Ground-state bootstrap of coupled anharmonic modes

On the whole of ℝ², with ħ = 1, H = ½(p_x² + p_y²) + V and
  V = −0.5x² + 0.25x⁴ + y² + y⁴ − 0.5xy.
Bound the ground energy E₀ on both sides.

Bounds, including derived ones, are rounded outwards (lower ones down, upper ones up). Widths, growth factors and percentages come from the printed numbers, and keep two significant digits.

The ground state is invariant under (x, y) → (−x, −y). The partial derivatives of V are
  V_x = x³ − x − 0.5y
  V_y = 4y³ − 0.5x + 2y
Stationarity, ⟨[H, O]⟩ = 0, gives
  O = xp_x: ⟨p_x²⟩ = ⟨x⁴⟩ − ⟨x²⟩ − 0.5⟨xy⟩
  O = yp_y: ⟨p_y²⟩ = 4⟨y⁴⟩ − 0.5⟨xy⟩ + 2⟨y²⟩
  O = xp_y − yp_x: −⟨x³y⟩ + 4⟨xy³⟩ − 0.5⟨x²⟩ + 3⟨xy⟩ + 0.5⟨y²⟩ = 0
So E₀ = ⟨ε⟩, with ε = 0.75x⁴ + 3y⁴ − x² − xy + 2y².

Every state has ⟨O†O⟩ ≥ 0, and the ground state also has ⟨O†[H, O]⟩ ≥ 0, as O cannot lower its energy. For O = ∂_x + W, with a polynomial W, these are ⟨P⟩ ≥ 0 and ⟨N⟩ ≥ 0, where
  P = xV_x + W² − W_x, N = ½V_xx − 2WV_x + 0.5|∇W|², and likewise in the other variables.

From below:
  O = ∂_x + 0.4x − 0.2y: P₁ = x⁴ − 0.84x² − 0.66xy + 0.04y² − 0.4
  O = ∂_y − 0.2x + 1.8y: P₂ = 4y⁴ + 0.04x² − 1.22xy + 5.24y² − 1.8
  ε − 0.5P₁ − 0.5P₂ = 0.25x⁴ + y⁴ − 0.6x² − 0.06xy − 0.64y² + 1.1
This equals 0.58 + vᵀGv, where the positive pivots of G's Gaussian elimination show that it is a sum of squares:
  v = (y², xy, x², 1), G = [1, 0, −0.02, −0.32; 0, 0.04, 0, −0.03; −0.02, 0, 0.25, −0.3; −0.32, −0.03, −0.3, 0.52], pivots ≈ 1.0, 0.040, 0.25, 0.019
Hence E₀ ≥ 0.58.

From above:
  O = ∂_x + 2x: N₃ = −4x⁴ + 5.5x² + 2xy + 1.5
  O = ∂_y + 2.6y: N₄ = −20.8y⁴ + 2.6xy − 4.4y² + 4.38
  −ε − 0.2N₃ − 0.2N₄ = 0.05x⁴ + 1.16y⁴ − 0.1x² + 0.08xy − 1.12y² − 1.176
This equals −1.57 + Σ vᵀGv:
  v = (y², x², 1), G = [1.16, 0, −0.595; 0, 0.05, −0.065; −0.595, −0.065, 0.394], pivots ≈ 1.2, 0.050, 0.0043
  v = (y, x), G = [0.07, 0.04; 0.04, 0.03], pivots ≈ 0.070, 0.0071
Hence E₀ ≤ 1.57.

Give weight 1 to x and y and weight 2 to each momentum. Both conditions, for all O up to a total weight, and stationarity, for products of two such O, form a semidefinite program in the moments. Its least and greatest ⟨H⟩ bound E₀, and its duals are checked exactly. The width between the bounds is relative to the zero-point energy, E₀ − min V ≈ 1.37.

constraints | free moments | lower | upper | width | seconds
⟨V⟩ with position moments only | 8 | −0.3126 | none | — | 0.02
weight 2, without ⟨O†[H, O]⟩ ≥ 0 | 7 | 0.63 | none | — | 0.02
weight 2 (8 operators) | 7 | 0.63 | 1.45 | 0.60 | 0.04
weight 3 (16 operators) | 15 | 1.0510 | 1.149 | 0.072 | 0.06
weight 4 (30 operators) | 24 | 1.059667 | 1.0648 | 0.0037 | 0.2
weight 5 (50 operators) | 39 | 1.05973028 | 1.059756 | 1.9×10⁻⁵ | 0.6
weight 6 (80 operators) | 55 | 1.05973069 | 1.05973077 | 5.8×10⁻⁸ | 2

Trial states give E₀ ≤ 1.074 (Hartree product) and E₀ ≤ 1.05973070 (44 oscillator states a variable). The bootstrap's upper bound passes the first at weight 4.

With constraints left out at weight 4, each bound's distance from the opposite end of the best interval, [1.05973069, 1.05973070], grows by the factor in brackets:

restriction | lower | upper
no O above weight 2 mixes variables | 1.05946 (×4.2) | 1.0661 (×1.3)
⟨O†O⟩ only without momenta | 0.65 (×6400) | 1.20 (×28)
⟨O†[H, O]⟩ ≥ 0 only to weight 3, stationarity kept | 1.0510 (×140) | 1.149 (×18)
⟨O†O⟩ only to weight 3 | 1.0513 (×130) | 1.117 (×11)
no O of weight 4 acts on y | 1.05894 (×12) | 1.076 (×3.2)

The same constraints bound other means. The further columns are uncertified.

mean of | certified at weight 4 | a loose optimum at weight 2, without ⟨O†[H, O]⟩ ≥ 0 | Hartree product state
x² | [0.669, 0.687] | 1.24 | 0.67
y² | [0.23779, 0.23813] | 0.30 | 0.23
xy | [0.0541, 0.0563] | 0.16 | 0 within 10⁻⁴
x⁴ | [1.114, 1.139] | 1.53 | 1.09
p_x² | [0.4177, 0.4258] | 0.22 | 0.42

O = x + 0.11y − 0.07x³ − 0.01x²y has zero mean, ⟨O[H, O]⟩ ≤ 0.3887 and ⟨O²⟩ ≥ 0.5381, so E₁ − E₀ ≤ 0.723 (diagonalization gives 0.698). The variance of y is at least 0.237, so the dipole sum rule makes its polarizability at least 4 × 0.237² ≥ 0.224. A Gaussian with variances 0.58 and 0.23 gives E₀ ≤ 1.1100, above the best upper bound by 3.7% of the zero-point energy.